Ground state of a quantum tree with seven Dirichlet ends

The wires are DE, IJ, KN, BO, JO, LO of length 1; BC, CD, DF, FG, GH, KO of length 2; AB, FI, IK, JL, KM, CO, GO, LO of length 3. On each, the Hamiltonian is −d²/dx². At an end marked O, ψ = 0. At the vertices A to N, ψ is continuous and its outgoing slopes add up to zero. Bound the lowest level λ₁.

Bounds are rounded outwards (lower ones down, upper ones up), and the tabulated energies are rounded up. Gaps come from the printed bounds.

The total length is 42, and cutting AB, DE, GH, KM or KN would isolate a part from O, so rearrangement onto an interval with one free end gives λ₁ ≥ π²/7056 ≥ 0.00139.

The torsion function w solves −w″ = 1. Its vertex values, named after the vertices, obey Σ(own − neighbour's)/ℓ = Σℓ/2, summed over a vertex's wires, of lengths ℓ:

2A − 2B = 9
−2A + 11B − 3C = 18
−3B + 8C − 3D = 21
−C + 4D − 2E − F = 5
−2D + 2E = 1
−3D + 8F − 3G − 2I = 21
−3F + 8G − 3H = 21
−G + H = 2
−2F + 10I − 6J − 2K = 21
−6I + 14J − 2L = 15
−2I + 13K − 2M − 6N = 27
−2J + 10L = 21
−2K + 2M = 9
−2K + 2N = 1

So (A, B, C, D, E, F, G, H, I, J, K, L, M, N) = (6059, 3710, 6432, 9788, 10049, 10012, 8826, 9870, 6646, 3669, 6730, 1830, 9079, 6991)/522.

wire | ℓ | w, with x from the first end | maximum | ∫w | ∫w²
AB | 3 | 6059/522 − x²/2 | 11.61 at A | 30.3218 | 311.87
BC | 2 | 1855/261 + 1883x/522 − x²/2 | 12.32 at C | 20.0958 | 206.50
CD | 2 | 1072/87 + 1100x/261 − x²/2 | 18.75 at D | 31.7395 | 510.63
DE | 1 | 4894/261 + x − x²/2 | 19.25 at E | 19.0843 | 364.23
DF | 2 | 4894/261 + 317x/261 − x²/2 | 19.489 at x = 317/261 | 38.5977 | 744.97
FG | 2 | 5006/261 − 71x/522 − x²/2 | 19.18 at F | 36.7548 | 676.36
FI | 3 | 5006/261 − 113x/174 − x²/2 | 19.18 at F | 50.1178 | 848.00
GH | 2 | 1471/87 + 2x − x²/2 | 18.91 at H | 1058/29 | 666.21
IJ | 1 | 3323/261 − 1358x/261 − x²/2 | 12.73 at I | 9.9636 | 101.99
IK | 3 | 3323/261 + 811x/522 − x²/2 | 13.94 at x = 811/522 | 40.6868 | 552.15
JL | 3 | 1223/174 + 85x/261 − x²/2 | 7.082 at x = 85/261 | 18.0517 | 112.06
KM | 3 | 3365/261 + 3x − x²/2 | 17.39 at M | 47.6782 | 763.14
KN | 1 | 3365/261 + x − x²/2 | 13.39 at N | 13.2261 | 174.95
BO | 1 | 1855/261 − 3449x/522 − x²/2 | 7.107 at B | 3.6370 | 17.44
CO | 3 | 1072/87 − 1361x/522 − x²/2 | 12.32 at C | 20.7328 | 181.58
GO | 3 | 1471/87 − 2159x/522 − x²/2 | 16.91 at G | 27.6121 | 325.95
JO | 1 | 1223/174 − 568x/87 − x²/2 | 7.029 at J | 3.5977 | 17.06
KO | 2 | 3365/261 − 2843x/522 − x²/2 | 12.89 at K | 13.5594 | 119.68
LO | 1 | 305/87 − 523x/174 − x²/2 | 3.506 at L | 1.8362 | 4.40
LO | 3 | 305/87 + 173x/522 − x²/2 | 3.561 at x = 173/522 | 7.5086 | 22.20

For a positive function, the least value of −w″/w is a lower bound (Barta), so λ₁ ≥ 1/max w ≥ 0.05131. As a trial state, w gives λ₁ ≤ ∫w/∫w² ≈ 471.28/6721.4, at most 0.07012.

Grounding one more vertex (ψ = 0 there) gives a lowest level of at most λ₂. The new torsion function peaks at 18.90 for A, 18.12 for B, 16.84 for C, 16.16 for D, 16.56 for E, 15.05 for F, 16.26 for G, 16.80 for H, 15.47 for I, 17.74 for J, 18.06 for K, 19.28 for L, 18.82 for M and 18.55 for N. With F grounded it has A = 217/22, B = 59/11, C = 78/11, D = 72/11, E = 155/22, G = 27/5, H = 37/5, I = 3831/557, J = 4953/1114, K = 5877/557, L = 1665/557, M = 16767/1114, N = 12311/1114 and peaks at M, so Barta gives λ₂ ≥ 0.0664.

With more digits, the energy of w is 471.284/6721.35 ≈ 0.0701175, and its variance is 42/6721.35 − 0.0701175² ≈ 0.0013323. Temple's inequality needs λ₂ above that energy, so 0.0664 is of no use with w. Each further step solves −v″ = w and replaces w by v. The table gives its energy and variance, and Temple's bound both with λ₂ ≥ 0.0664 and with λ₂ ≥ 0.1, which an exact count of levels proves.

step | upper | variance | lower, with 0.0664 | with 0.1 | smaller gap/upper | time so far
1 | 0.07012 | 0.0013323 | no bound | 0.02553 | 64% | <1 ms
2 | 0.06701 | 4.2×10⁻⁵ | no bound | 0.06573 | 1.9% | 3 ms
3 | 0.06671 | 6.0×10⁻⁶ | no bound | 0.06652 | 0.28% | 6 ms
4 | 0.066636 | 1.5×10⁻⁶ | no bound | 0.066591 | 0.068% | 9 ms